Partition function of an Ising spin glass on a small-world ring

Spins σ = ±1 on sites a to m have H = −ΣJσσ′ over 23 bonds.
J = 1: am, ef, fg, gh, hi, hk, kl
J = −1: ab, be, cd, cm, de, df, hl, ij, im
J = 3: ae, ag, bc, gi
J = −3: bd, jk, lm
Bound ln Z at kT = 2.

Bounds are rounded outwards (lower ones down, upper ones up), and the gaps between them come from the printed numbers.

As a trial state, keep only the tree ae, ag, bc, bd, cm, ef, gh, gi, hl, ij, jk, lm. Correlations multiply along it, with t₁ = tanh(1/2) = 0.4621 and t₃ = tanh(3/2) = 0.9051, so the other bonds' J⟨σσ⟩ are: ab via ghlmc, t₁³t₃³; am via ghl, t₁²t₃²; be via cmlhga, t₁³t₃⁴; cd via b, t₃²; de via bcmlhga, −t₁³t₃⁵; df via bcmlhgae, −t₁⁴t₃⁵; fg via ea, t₁t₃²; hi via g, t₁t₃; hk via gij, t₁²t₃²; im via ghl, −t₁²t₃²; kl via jigh, −t₁³t₃². Gibbs–Bogoliubov adds (t₁t₃ + t₃² + t₁t₃² + t₁²t₃² − t₁³t₃² + t₁³t₃³ + t₁³t₃⁴ − t₁³t₃⁵ − t₁⁴t₃⁵)/T to 13 ln 2 + 7 ln cosh(3/2) + 5 ln cosh(1/2), so ln Z ≥ 16.480. Retuning the tree's correlations gives 16.728, with gh moving most, to 0.83.

If a random tree contains each bond with probability ρ, then H is the mean of tree models with couplings J/ρ, and convexity bounds ln Z from above. With the two trees
ab, am, bc, bd, ef, fg, gh, gi, hk, hl, im, jk
ae, ag, be, cd, cm, de, df, hi, ij, jk, kl, lm
equally likely, ln Z ≤ 13 ln 2 + 8 ln cosh(1) + 3 ln cosh(3) + ln cosh(3/2) ≤ 20.265. Weighting all spanning trees by Π|J| makes ρ = |J| times the effective resistance: it runs from about 0.33 on be to about 0.85 on jk. The unrounded values give 19.958.

Any n sites can hold Σρ ≤ n − 1, and within that limit the best ρ evens out |J|/ρ. Taking the densest part each time, and then contracting it, gives bc, bd, cd, with Σ|J| = 7 for two tree bonds; then the rest, with Σ|J| = 30 for ten tree bonds. So ln Z ≤ 13 ln 2 + 2 ln cosh(7/4) + 10 ln cosh(3/2) ≤ 19.739, whatever the signs.

Splitting Z by the relative signs of some spins merges them into one, which feels the sum of their fields. Each line bounds one branch's ln Z with its own best ρ, after any constant ΣJσσ′/T among the merged spins.
b = d: field −a + 2c − 2e − f; −3/2 + 12 ln 2 + 7 ln cosh(3/2) + 4 ln cosh(11/8) ≤ 15.7812
b = −d: field −a + 4c + f; 3/2 + 12 ln 2 + ln cosh(2) + 5 ln cosh(3/2) + 3 ln cosh(4/3) + 2 ln cosh(5/4) ≤ 18.8136
b = d = e: field 2a + 2c; −5/2 + 11 ln 2 + 4 ln cosh(3/2) + 3 ln cosh(4/3) + 2 ln cosh(5/4) + ln cosh(1/2) ≤ 12.061
b = d = −e: field −4a + 2c − 2f; −1/2 + 11 ln 2 + ln cosh(2) + 5 ln cosh(3/2) + 4 ln cosh(11/8) ≤ 15.703
b = −d = e: field 2a + 4c + 2f; 3/2 + 11 ln 2 + ln cosh(2) + 4 ln cosh(3/2) + 5 ln cosh(7/5) ≤ 17.701
b = −d = −e: field −4a + 4c; 3/2 + 11 ln 2 + 2 ln cosh(2) + 7 ln cosh(3/2) + ln cosh(1/2) ≤ 17.883
The table sums Z over these branches and those of further splits, giving each its own retuned tree for the lower bound. The spins are picked greedily for the upper bound, in an untimed search. Gaps are relative to ln Z − 13 ln 2, which by enumeration is 7.995.
spins merged | ln Z ≥ | ln Z ≤ | gap | time
bd | 16.771 | 18.861 | 26% | 0.1 s
bde | 16.876 | 18.551 | 21% | 0.2 s
bdem | 16.911 | 18.419 | 19% | 0.4 s
bdemg | 16.949 | 17.835 | 11% | 0.6 s
bdemgh | 16.990 | 17.517 | 6.6% | 1 s
bdemghl | 17.001 | 17.036 | 0.44% | 0.8 s
bdemghlj | 17.005 | 17.006 | 0.013% | 0.3 s

Of six rings of 3 bonds, bde and hkl are frustrated; of eight rings of 4 bonds, abde, agim, bcde, bdfe and himl are frustrated. Enumeration gives the levels −29 (×4), −27 (×8), −25 (×12), −23 (×28), … and ln Z = 17.006. Bethe's choice ρ = 1 gives 16.921, which the bounds already show to be too low. At other temperatures, without branching, ln Z is bounded as follows.
T | tree ≥ | exact | reweighted ≤
8 | 9.56 | 9.64 | 9.89
4 | 11.20 | 11.40 | 12.28
1 | 30.55 | 30.69 | 37.72
1/2 | 59.40 | 59.42 | 74.70